Carrying a lower bound's operators from one geometry to the next: 7 electrons in 6 orbitals of CCl at 2.70 Å

CCl, with its nuclei 2.70 Å apart along z. We keep 7 electrons in 6 localized ROHF/cc-pVDZ orbitals of the doublet, and freeze the other 16. Filled in the mean field: 1 = s(C), 2 = σ(C–Cl), 3 = px(Cl). Half filled: 4 = px(C). Empty: 5 = py(C), 6 = σ*(C–Cl).

Let a_p and b_p remove an up and a down electron from orbital p, and E_pq = a_p†a_q + b_p†b_q. Then H = Σ h_pq E_pq + ½ Σ (pq|rs) (E_pq E_rs − δ_qr E_ps) is defined by these rounded integrals, with h_pq = h_qp and (pq|rs) = (qp|rs) = (rs|pq). Any others are set to zero. That can drop small repulsion integrals, apart from their mean field, which we add to h. With that and the rounding, this H is only a model of the active space. Energies are in millihartree.
h11 = −2884, h22 = −2472, h33 = −2252, h44 = −2566, h55 = −2551, h66 = −2518, h12 = −101, h16 = −114, h26 = −118, h34 = −25
(11|11) = 599, (11|22) = 294, (11|33) = 185, (11|44) = 586, (11|55) = 577, (11|66) = 488, (22|22) = 427, (22|33) = 394, (22|44) = 292, (22|55) = 291, (22|66) = 361, (33|33) = 519, (33|44) = 189, (33|55) = 189, (33|66) = 276, (44|44) = 623, (44|55) = 551, (44|66) = 473, (55|55) = 605, (55|66) = 467, (66|66) = 476
(12|12) = 26, (14|14) = 121, (15|15) = 119, (16|16) = 88, (23|23) = 23, (24|24) = 7, (25|25) = 7, (26|26) = 124, (34|34) = 3, (36|36) = 9, (45|45) = 31, (46|46) = 25, (56|56) = 25
(11|12) = −6, (11|16) = −17, (11|26) = 151, (11|34) = 21, (22|12) = 20, (22|16) = 38, (22|26) = −56, (22|34) = −6, (33|12) = 9, (33|16) = 29, (33|26) = −115, (33|34) = −22, (44|12) = 4, (44|16) = 5, (44|26) = 142, (44|34) = 23, (55|12) = 4, (55|16) = 5, (55|26) = 138, (55|34) = 19, (66|12) = 12, (66|16) = 21, (66|26) = 84, (66|34) = 10
(12|16) = 47, (12|26) = 3, (13|14) = 6, (14|23) = 5, (14|24) = 4, (14|46) = 9, (15|25) = 4, (15|56) = 9, (16|26) = −4, (23|36) = −13, (23|46) = 3, (24|46) = 13, (25|56) = 13, (26|34) = 15, (35|45) = 2

E₀ is the lowest energy of this finite-basis H for 7 electrons with total spin 1/2. ⟨H⟩ is linear in the moments γ_pq = ⟨E_pq⟩ and Γ(pq|rs) = ⟨E_pq E_rs⟩ − δ_qr γ_ps, the spin-free one- and two-electron reduced density matrices (RDMs). As H is real, we can take the state to be real, with γ_pq = γ_qp and Γ(pq|rs) = Γ(rs|pq) = Γ(qp|sr). Minimizing ⟨H⟩ over all values of the moments that meet a chosen set of necessary conditions is a semidefinite program, and gives a lower bound (the variational 2-RDM method, or bootstrap).

Our operators are the excitations E_pq, the triplet excitations M_pq = √6 b_p†a_q, the singlet pairs S_pq = b_q a_p + b_p a_q, the triplet pairs T_pq = √6 a_q a_p, the hole pairs S† and T†, and c_p = √2 a_p and c†. The square roots only clear fractions. Averaging a state over all directions of its spin leaves γ and Γ unchanged, so we always do so, for trial states too. Then γ and Γ determine the averages of our operators' products. Normal ordering gives
⟨E_pq†E_rs⟩ = δ_pr γ_qs + Γ(qp|rs)
⟨M_pq†M_rs⟩ = 3δ_pr γ_qs − Γ(qp|rs) − 2Γ(qs|rp)
⟨S_pq†S_rs⟩ = Γ(pr|qs) + Γ(ps|qr)
⟨T_pq†T_rs⟩ = Γ(pr|qs) − Γ(ps|qr)
For holes, add 2δ_pq w_rs + 2δ_rs w_pq − δ_ps w_rq − δ_rq w_ps to each Γ(pq|rs), where w = δ − γ.

The N-representability conditions that we impose are:
- Sum rules, two for the number of electrons and one for the total spin: Σ γ_pp = 7, Σ_r Γ(pq|rr) = 6γ_pq and Σ Γ(pq|qp) = −12.
- Box bounds: 0 ≤ γ_pp ≤ 2, 0 ≤ Γ(pp|qq) ≤ 4, and any other γ is within ±1 and Γ within ±2.
- ⟨A†A⟩ ≥ 0 for each single operator A above.
- The square O†O has ⟨O†O⟩ ≥ 0 for every real combination O of the operators in a chosen basis, so that their moment matrix ⟨A†B⟩ is positive semidefinite. It has a block for each type of operator, and the constant 1 counts as type E. Complete blocks give the P (S, T), Q (S†, T†) and G (E, M) conditions.

This H is small enough to diagonalize, so we do that first. To make a trial state, we take the main kets of the exact lowest state, and optimize and round their amplitudes. This trial state, which we don't normalize, gives an upper bound. In its kets, pq creates the singlet pair a_p†b_q† + a_q†b_p†, pp creates a_p†b_p†, and a lone p creates a_p†.
ψ = 50|11 22 33 5⟩ − 14|11 33 66 5⟩ − 10|11 25 33 6⟩ − 8|22 33 44 5⟩ + 5|11 22 34 5⟩ − 4|22 33 66 5⟩ − 3|11 26 34 5⟩ − 2|12 33 66 5⟩ + 2|25 33 44 6⟩ + 2|33 44 66 5⟩ + |11 22 45 3⟩ + |11 34 66 5⟩
Its energy is U ≈ −10908.954, and its correlation energy, counted from the determinant of its most occupied natural orbitals, is 73. The orbitals hold 1.94, 1.79, 1.97, 0.08, 1.00 and 0.23 electrons, each rounded separately. By the gap we mean U minus the lower bound, and by a gain or loss a rise or fall of the lower bound. We also solve with complete blocks beforehand, and use that bound and E₀ to judge our progress and decide when to stop.

We start from 51 operators, and add 8 by a quick search that, after each solve, takes the candidate with the highest estimated gain per operator. That gives this basis:
Complete blocks: M, T†
Block S†: S11†, S22†, S23†, S33†, S36†, S44†, S55†, S66†
The bound is then −11298.

At each step we look for single operators or small groups that would rule out the current minimizer, and shortlist them, mainly by cheap estimates that use ψ. We try each candidate by solving again, and keep the one that raises the bound most per operator. Those that we show or work through are picked afterwards: the winner, and a sample that favours large gains and violations. Choices are made before rounding, and ties or very near ties are broken arbitrarily. Gains, losses and computed bounds follow from the rounded gaps, so a very small gain or loss shows as zero. Moments, matrix entries, weights and other diagnostics are each rounded from unrounded values, so they can disagree in the last digits, or show as zero when small. Numbers are computed in floating point unless they are called proved. Proved bounds are rounded outwards, and the windows between them come from the printed numbers, as do percentages. By the minimizer we mean the optimal moments, taken near their analytic centre if they aren't unique.

In tables, O combines the new operators, and perhaps some already in the basis, so that its square has a negative average at the minimizer.

Steps 1 and 2, showing only what we keep:
step | gap | add | O | ⟨O†O⟩ | in ψ | gain
1 | 389 | S26† | S26† − 0.9 S22† | −2.4 | 0.09 | 220
2 | 168.6 | S34† | S33† − 0.5 S34† | −0.42 | 0.013 | 15.7

The dual solution is a certificate: it writes ⟨H⟩ as the bound plus nonnegative terms, such as weighted squares. A term's slack is its value in ψ, so the slacks add up to the gap and show where the bound, or ψ, falls short. In a tight certificate, an operator's square can therefore have a large weight only if the operator nearly annihilates ψ. A certificate's split into squares isn't unique, so squares that we quote in different places can come from different splits. If a square averages to −v at the minimizer, forcing it up to zero should raise the bound by about kv²/2, where k is its stiffness. A new operator often gains more than that, since it allows other squares too. One extra solve gives the stiffness of every square: 1/k = gᵀ(∇²Φ)⁻¹g, where g is the gradient of that average with respect to the independent moments, and Φ = −μ Σ log det is the interior-point solver's barrier, summed over the blocks and scalar inequalities, at the central path's point with μ = gap/200.

Step 3. The gap is 152.9. We try 13 candidates, and show 6.
Slack in each block or other part of the certificate, leaving out any that rounds to zero: single operators 10, M 100, S† 35, T† 8.
Terms with most slack, taking at most one from each block: the square of S11† + 0.57 S44† + 0.4 S33† + 0.33 S22† + … with weight 40 has 28; the square of M33 + 0.93 M22 − 0.7 M26 + 0.7 M55 + … with weight 10 has 22.
The off-diagonal moments that lower the minimizer's energy most, relative to ψ, are Γ(26|33) = 0.84 (0.22 in ψ; coefficient −230 in ⟨H⟩, counting every term with this moment), Γ(14|41) = −0.96 (−0.03 in ψ; coefficient 121 in ⟨H⟩) and Γ(26|55) = −0.13 (0.10 in ψ; coefficient 276 in ⟨H⟩).
add | lowest eigenvector of the enlarged matrix | eigenvalue −v | eigenvector's square in ψ | k | kv²/2 | gain
E26, E33, E55 | 0.6 E33 − 0.6 E26 − 0.5 E55 | −0.73 | 0.49 | 57 | 15 | 9.2
S23, S36, S46 | 0.7 S46 + 0.6 S23 − 0.4 S36 | −0.23 | 0.57 | 140 | 3.7 | 4.2
S12† | 0.8 S12† + 0.5 S55† + 0.3 S44† + 0.2 S11† + … | −0.54 | 0.26 | 50 | 7.3 | 11.2
S13† | 0.8 S23† − 0.5 S36† − 0.4 S13† | −0.037 | 0.0004 | 160 | 0.1 | 0.4
S16† | 0.8 S16† + 0.4 S22† + 0.3 S55† + 0.3 S11† + … | −0.40 | 0.23 | 93 | 7.4 | 9.4
T23, T36 | 0.9 T36 + 0.4 T23 | −0.45 | 1.2 | 37 | 3.7 | 2.9
We keep S12†, which puts a singlet pair into s(C) and σ(C–Cl). Since S12† puts an electron into the nearly full s(C), it nearly annihilates ψ, and its square averages to only 0.010 there. The new certificate has S12† in the square of S12† + 0.59 S11† + 0.2 S26† + 0.18 S22† + …, with weight 29, and its cross terms with S12† supply −88 of the coefficient −202 of γ12 in ⟨H⟩.

Steps 4 to 9, showing only what we keep:
step | gap | add | O | ⟨O†O⟩ | in ψ | gain
4 | 141.7 | S16† | S16† + 0.9 S12† | −0.28 | 0.046 | 8.1
5 | 133.6 | S24† | S23† − 0.7 S24† − 0.5 S36† | −0.30 | 0.10 | 7.4
6 | 126.2 | E26, E33, E44, E62 | E26 − E33 + 0.9 E44 + 0.7 E62 | −4.2 | 3.4 | 20.6
7 | 105.6 | E55 | E55 + 0.8 E26 − 0.8 E33 | −1.8 | 0.35 | 30.8
8 | 74.8 | E11 | E33 − 0.9 E11 − 0.7 E26 − 0.4 E62 | −0.45 | 0.19 | 17.9
9 | 56.9 | E34 | E26 + E34 + 0.7 E44 + 0.5 E62 − 0.4 E33 | −0.91 | 0.34 | 10.9

With 12 operators added, the gap is 46.0. We stop here, and accept this gap against the 21.66 that complete blocks would leave. We try removing each operator in turn, and drop 23 that add little. We keep these, with a gap of 49.1:
Block E: E11, E26, E33, E34, E44, E55, E62
Block M: all but M13, M14, M15, M23, M25, M32, M35, M41, M45, M46, M51, M52, M53, M54, M56, M63 and M65
Block S†: all but S13†, S14†, S15†, S25†, S35†, S45†, S46† and S56†
Block T†: all but T14†, T15†, T25†, T35†, T45† and T56†

The sum-of-squares certificate for the conditions that we chose, rounded to rational numbers and verified in exact arithmetic, proves E₀ ≥ −10958.1. These are some of its main squares:
weight | operator | slack
114 | S11† + 0.26 S44† + 0.26 S55† + 0.25 S26† + … | 8.5
91 | S26† − 0.95 S22† − 0.2 S66† + 0.07 S12† + … | 0.8
64 | E33 − 0.85 E26 − 0.55 E44 − 0.53 E11 + … | 7.0
14 | M33 − 0.84 M26 + 0.79 M22 + 0.57 M55 + … | 10.9
To see why S11† and S44† go together, note that S11†|22 33 44 5⟩ = S44†|11 22 33 5⟩. These kets have amplitudes −8 and 50 in ψ, so they cancel in S11† + 0.16 S44†. Its square averages to 0.022 in ψ, against 0.12 for S11† alone.
Note that S22†|11 33 66 5⟩ = S66†|11 22 33 5⟩. These kets have amplitudes −14 and 50 in ψ, so they cancel in S22† + 0.28 S66†. Its square averages to 0.014 in ψ, against 0.26 for S22† alone.
Note that E11|11 22 33 5⟩ = E33|11 22 33 5⟩. So this ket of ψ is annihilated by E11 − E33. Its square averages to 0.15 in ψ, against 3.9 for E11 alone.

With the trial state, we have proved −10958.1 ≤ E₀ ≤ −10908.9, a window of 49.2, or 67% of ψ's correlation energy. Our earlier diagonalization gave E₀ ≈ −10911.5, so the lower bound is off by 46.6 and the upper by 2.6.

The next geometry: 7 electrons in 6 orbitals of CCl at 1.85 Å. We number each geometry's orbitals to match the last as well as we can, by their names, integrals and mean-field density, and carry each operator over by those numbers. H now has these integrals:
h11 = −3015, h22 = −3339, h33 = −2617, h44 = −2782, h55 = −2808, h66 = −2725, h12 = −244, h16 = −151, h26 = −156, h34 = −118
(11|11) = 611, (11|22) = 377, (11|33) = 246, (11|44) = 551, (11|55) = 556, (11|66) = 468, (22|22) = 604, (22|33) = 440, (22|44) = 410, (22|55) = 413, (22|66) = 512, (33|33) = 512, (33|44) = 283, (33|55) = 279, (33|66) = 372, (44|44) = 573, (44|55) = 520, (44|66) = 472, (55|55) = 581, (55|66) = 477, (66|66) = 526
(12|12) = 22, (13|13) = 3, (14|14) = 107, (15|15) = 108, (16|16) = 63, (23|23) = 34, (24|24) = 15, (25|25) = 14, (26|26) = 129, (34|34) = 26, (35|35) = 3, (36|36) = 16, (45|45) = 29, (46|46) = 27, (56|56) = 28
(11|12) = −5, (11|16) = −45, (11|26) = 128, (11|34) = 60, (22|12) = 40, (22|16) = 66, (22|26) = −15, (22|34) = 6, (33|12) = 10, (33|16) = 43, (33|26) = −88, (33|34) = −48, (44|12) = 22, (44|16) = 9, (44|26) = 115, (44|34) = 60, (55|12) = 21, (55|16) = 8, (55|26) = 114, (55|34) = 50, (66|12) = 28, (66|16) = 35, (66|26) = 60, (66|34) = 24
(12|16) = 34, (12|26) = 17, (12|34) = 6, (13|14) = 17, (13|24) = 5, (13|36) = 3, (13|46) = 5, (14|23) = 16, (14|24) = 18, (14|36) = 3, (14|46) = 21, (15|25) = 15, (15|56) = 20, (16|26) = −4, (16|34) = −2, (23|24) = 8, (23|36) = −18, (23|46) = 12, (24|36) = 4, (24|46) = 18, (25|56) = 17, (26|34) = 43, (35|45) = 4, (36|46) = 2

As before, we first diagonalize H, solve with complete blocks, and make a trial state:
ψ = 100|11 22 33 5⟩ − 14|22 33 44 5⟩ + 9|11 22 34 5⟩ − 9|11 33 66 5⟩ − 5|22 33 66 5⟩ − 4|11 26 34 5⟩ − 3|11 22 44 5⟩ − 3|15 22 33 6⟩ + 2|11 22 45 3⟩ + 2|11 33 56 2⟩ − 2|12 33 66 5⟩ + 2|16 22 34 5⟩ + 2|33 44 66 5⟩
Its energy is U ≈ −12560.192. The orbitals hold 1.95, 1.98, 1.98, 0.06, 1.00 and 0.03 electrons.

With the same 48 operators, the bound is −12659.5 and the gap is 99.3. This is what removing some of them would lose, for the last H and for this one:
operator | loss before | loss now
E34 | 24.5 | 79.8
E62 | 30.3 | 20.2
M24 | 2.6 | 4.5
M42 | 2.4 | 15.1
M44 | 90.2 | 238
M66 | 17.5 | 16.3
S33† | 124.8 | 202
S66† | 179.4 | 143.0
T16† | 15.8 | 6.8
T23† | 106.9 | 29.3

Step 1. The gap is 99.3. We try 25 candidates, and show 8.
Terms with most slack: the square of S11† + 0.39 S44† + 0.33 S55† + 0.31 S22† + … with weight 59 has 24; 9.0(2 − Γ(16|43)) has 18.
(a) The minimizer has Γ(16|43) = 2 (0.00 in ψ; coefficient −4 in ⟨H⟩), γ44 = 0.49, γ66 = 0.06, Γ(16|61) = 0.00 and Γ(34|43) = −0.25. For O = E16 − E34,
⟨O†O⟩ = [γ66 + Γ(16|61)] + [γ44 + Γ(34|43)] − 2Γ(16|43) = 0.06 + 0.24 − 4.00 = −3.70, against 0.06 in ψ.
Adding E16 would give the enlarged matrix the lowest eigenvalue −3.3, whose eigenvector's square has stiffness 1.3, which suggests a gain of 7.1. It gains 28.6.
(b) The minimizer has Γ(12|44) = 2 (0.00 in ψ; coefficient 44 in ⟨H⟩) and γ44 = 0.49 (0.06 in ψ). For A = T14† and B = T24†,
⟨A†A⟩ = 6 − 3γ11 − 3γ44 + Γ(11|44) − Γ(14|41) = 0.09
⟨A†B⟩ = −3γ12 + Γ(12|44) − Γ(14|42) = 3.12, ⟨B†B⟩ = 6 − 3γ22 − 3γ44 + Γ(22|44) − Γ(24|42) = 0.09
So O = A − B has ⟨O†O⟩ = −6.1, against 0.12 in ψ.
Adding T14† would give eigenvalue −4.6 and stiffness 1.3, so we expect 14. It gains 25.8.
Gains from other candidates: M13 → 22.0; M46 → 24.5; M63 → 2.3; S14 and S36 → 16.7; S13† → 4.2; S14† → 25.7.
We keep E16, which moves an electron from σ*(C–Cl) to s(C). Since E16 takes an electron from the nearly empty σ*(C–Cl), it nearly annihilates ψ, and its square averages to only 0.010 there. The new certificate has E16 in the square of E26 − 0.82 E16 − 0.8 E33 + 0.53 E11 + …, with weight 55, and its cross terms with E16 supply 73 of the coefficient 86 of Γ(16|33) in ⟨H⟩.

Step 2. The gap is 70.7. We try 25 candidates, and show 10.
Slack by part: box bounds 2, single operators 7, E 8, M 17, S† 30, T† 7.
(a) The minimizer has Γ(26|34) = −0.42 (−0.15 in ψ; coefficient 86 in ⟨H⟩), Γ(16|34) = 0.37 (0.08 in ψ; coefficient −4 in ⟨H⟩), γ33 = 1.91, γ66 = 0.06, Γ(16|61) = 0.01, Γ(16|62) = −0.01, Γ(26|62) = −0.01 and Γ(34|43) = −0.39. For O = E26 − 0.7 E16 + 0.4 E43,
⟨O†O⟩ = [γ66 + Γ(26|62)] + 0.49[γ66 + Γ(16|61)] + 0.16[γ33 + Γ(34|43)] − 1.4Γ(16|62) + 0.8Γ(26|34) − 0.56Γ(16|34) = 0.05 + 0.03 + 0.24 + 0.01 − 0.34 − 0.21 = −0.22, against 0.20 in ψ.
Adding E43 would give eigenvalue −0.16 and stiffness 160, so we expect 2.0. It gains 10.0.
(b) The minimizer has Γ(46|46) = −1.18 (0.01 in ψ; coefficient 27 in ⟨H⟩), γ44 = 0.53, Γ(44|66) = 0.11 and Γ(46|64) = −0.06. For O = M46 − 0.8 M64,
⟨O†O⟩ = [3γ66 − 2Γ(44|66) − Γ(46|64)] + 0.64[3γ44 − 2Γ(44|66) − Γ(46|64)] + 4.8Γ(46|46) = 0.02 + 0.92 − 5.66 = −4.72, against 0.25 in ψ.
Adding M46 would give eigenvalue −2.9 and stiffness 1.2, so we expect 5.0. It gains 5.1.
Gains from other candidates: E12 → 2.6; E21 → 2.0; M23 → 0.1; M63 → 1.0; S44, S55 and S66 → 20.1; S13† → 0.9; S46† → 3.5; T14† → 2.9.
We keep E43, which moves an electron from px(Cl) to px(C). Note that E26|11 26 34 5⟩ = 2 E43|11 22 33 5⟩. These kets have amplitudes −4 and 100 in ψ, so they cancel in E26 + 0.08 E43. Its square averages to 0.018 in ψ, against 0.029 for E26 alone. The new certificate has E43 in the square of E26 − 0.44 E33 + 0.3 E55 + 0.12 E43 + …, with weight 175, and its cross terms with E43 supply 41 of the coefficient 86 of Γ(26|34) in ⟨H⟩.

Step 3. The gap is 60.7. We try 24 candidates, and show 11.
(a) The minimizer has Γ(56|56) = −1.20 (0.00 in ψ; coefficient 28 in ⟨H⟩), γ55 = 0.58, γ66 = 0.05, Γ(55|66) = 0.09 and Γ(56|65) = −0.05. For O = M56 − 0.8 M65,
⟨O†O⟩ = [3γ66 − 2Γ(55|66) − Γ(56|65)] + 0.64[3γ55 − 2Γ(55|66) − Γ(56|65)] + 4.8Γ(56|56) = 0.02 + 1.03 − 5.76 = −4.71, against 1.9 in ψ.
Adding M56 and M65 would give eigenvalue −2.9 and stiffness 1.9, so we expect 8.0. They gain 4.9, though neither helps alone.
(b) The minimizer has Γ(46|46) = −1.12 (0.01 in ψ; coefficient 27 in ⟨H⟩), Γ(44|44) = 0, Γ(45|45) = 0.60, Γ(55|55) = 0 and Γ(66|66) = 0.00. For O = S66 + 0.6 S55 + 0.5 S44,
⟨O†O⟩ = 2Γ(66|66) + 0.72Γ(55|55) + 0.5Γ(44|44) + 2.4Γ(56|56) + 2Γ(46|46) + 1.2Γ(45|45) = 0.00 + 0.00 + 0.00 − 2.88 − 2.24 + 0.72 = −4.40, against 0.09 in ψ.
Adding S44, S55 and S66 would give eigenvalue −2.7 and stiffness 9.1, so we expect 33. They gain 21.5.
Gains from other candidates: E12 → 3.6; E21 → 3.5; E66 → 3.8; M14 → 2.0; M41 → 1.0; M46 → 4.1; S55 and S66 → 5.7; S14† → 3.6; T14† → 3.4.
We keep S44, S55 and S66.

Step 4. The gap is 39.2. We try 29 candidates, and show 8.
(a) The minimizer has Γ(12|43) = −0.70 (0.00 in ψ; coefficient 12 in ⟨H⟩), γ33 = 1.89, γ44 = 0.24, Γ(11|33) = 3.62, Γ(13|31) = −1.80, Γ(13|42) = 0.34, Γ(22|44) = 0.42 and Γ(24|42) = −0.24. For O = M24 − 0.9 M13,
⟨O†O⟩ = [3γ44 − 2Γ(22|44) − Γ(24|42)] + 0.81[3γ33 − 2Γ(11|33) − Γ(13|31)] + 1.8[2Γ(12|43) + Γ(13|42)] = 0.12 + 0.19 − 1.91 = −1.60, against 0.13 in ψ.
Adding M13 would give eigenvalue −0.90 and stiffness 18, so we expect 7.3. It gains 3.9.
(b) The minimizer has Γ(12|44) = 2 (0.00 in ψ; coefficient 44 in ⟨H⟩). For A = S14† and B = S24†,
⟨A†A⟩ = 2 − γ11 − γ44 + Γ(11|44) + Γ(14|41) = 0
⟨A†B⟩ = −γ12 + Γ(12|44) + Γ(14|42) = 0.93, ⟨B†B⟩ = 2 − γ22 − γ44 + Γ(22|44) + Γ(24|42) = 0.01
So O = A − B has ⟨O†O⟩ = −1.9, against 0.04 in ψ.
Adding S14† would give eigenvalue −1.0 and stiffness 12, so we expect 6.0. It gains 6.4.
(c) The minimizer has Γ(12|44) = 2 (0.00 in ψ; coefficient 44 in ⟨H⟩), γ22 = 1.93, Γ(12|21) = −1.84 and Γ(44|44) = 0.02. For O = E12 − E44,
⟨O†O⟩ = [γ22 + Γ(12|21)] + [γ44 + Γ(44|44)] − 2Γ(12|44) = 0.09 + 0.26 − 4.00 = −3.65, against 0.14 in ψ.
Adding E12 would give eigenvalue −2.7 and stiffness 1.5, so we expect 5.5. It gains 6.1.
Gains from other candidates: E21 → 6.0; E66 → 3.7; M14 → 2.1; S13† → 1.1; T14† → 5.8.
We keep S14†, which puts a singlet pair into s(C) and px(C). The new certificate has S14† in the square of S14† + 0.35 S36† + 0.26 S23† − 0.03 S24†, with weight 29.

With 6 operators added, the gap is 32.8. We stop here, and accept this gap against the 14.10 that complete blocks would leave. We try removing each operator in turn, and drop M24, M31, M36, M42 and M64, which add little. The gap is then 34.2.

The sum-of-squares certificate for the conditions that we chose, rounded to rational numbers and verified in exact arithmetic, proves E₀ ≥ −12594.5. These are some of its main squares:
weight | operator | slack
171 | E26 − 0.48 E33 + 0.35 E44 + 0.34 E55 + … | 5.7
137 | S11† + 0.39 S26† + 0.38 S16† + 0.32 S12† + … | 3.6
72 | S22† − 0.69 S26† + 0.16 S66† + 0.14 S16† + … | 1.4
39 | M26 + 0.45 M16 − 0.38 M22 − 0.38 M33 + … | 5.7
Note that S22†|11 33 66 5⟩ = S66†|11 22 33 5⟩. These kets have amplitudes −9 and 100 in ψ, so they cancel in S22† + 0.09 S66†. Its square averages to 0.00065 in ψ, against 0.032 for S22† alone.

With the trial state, we have proved −12594.5 ≤ E₀ ≤ −12560.1, a window of 34.4. Our earlier diagonalization gave E₀ ≈ −12562.3, so the lower bound is off by 32.2 and the upper by 2.2.

Here is a summary, with the gap that each H has if we give it the final basis, or complete blocks:
distance in Å | gap at first | added | dropped | kept | gap then | with the final basis | with complete blocks
2.7 | 389 | 12 | 23 | 48 | 49.1 | 44.5 | 21.66
1.85 | 99.3 | 6 | 5 | 49 | 34.2 | 34.2 | 14.10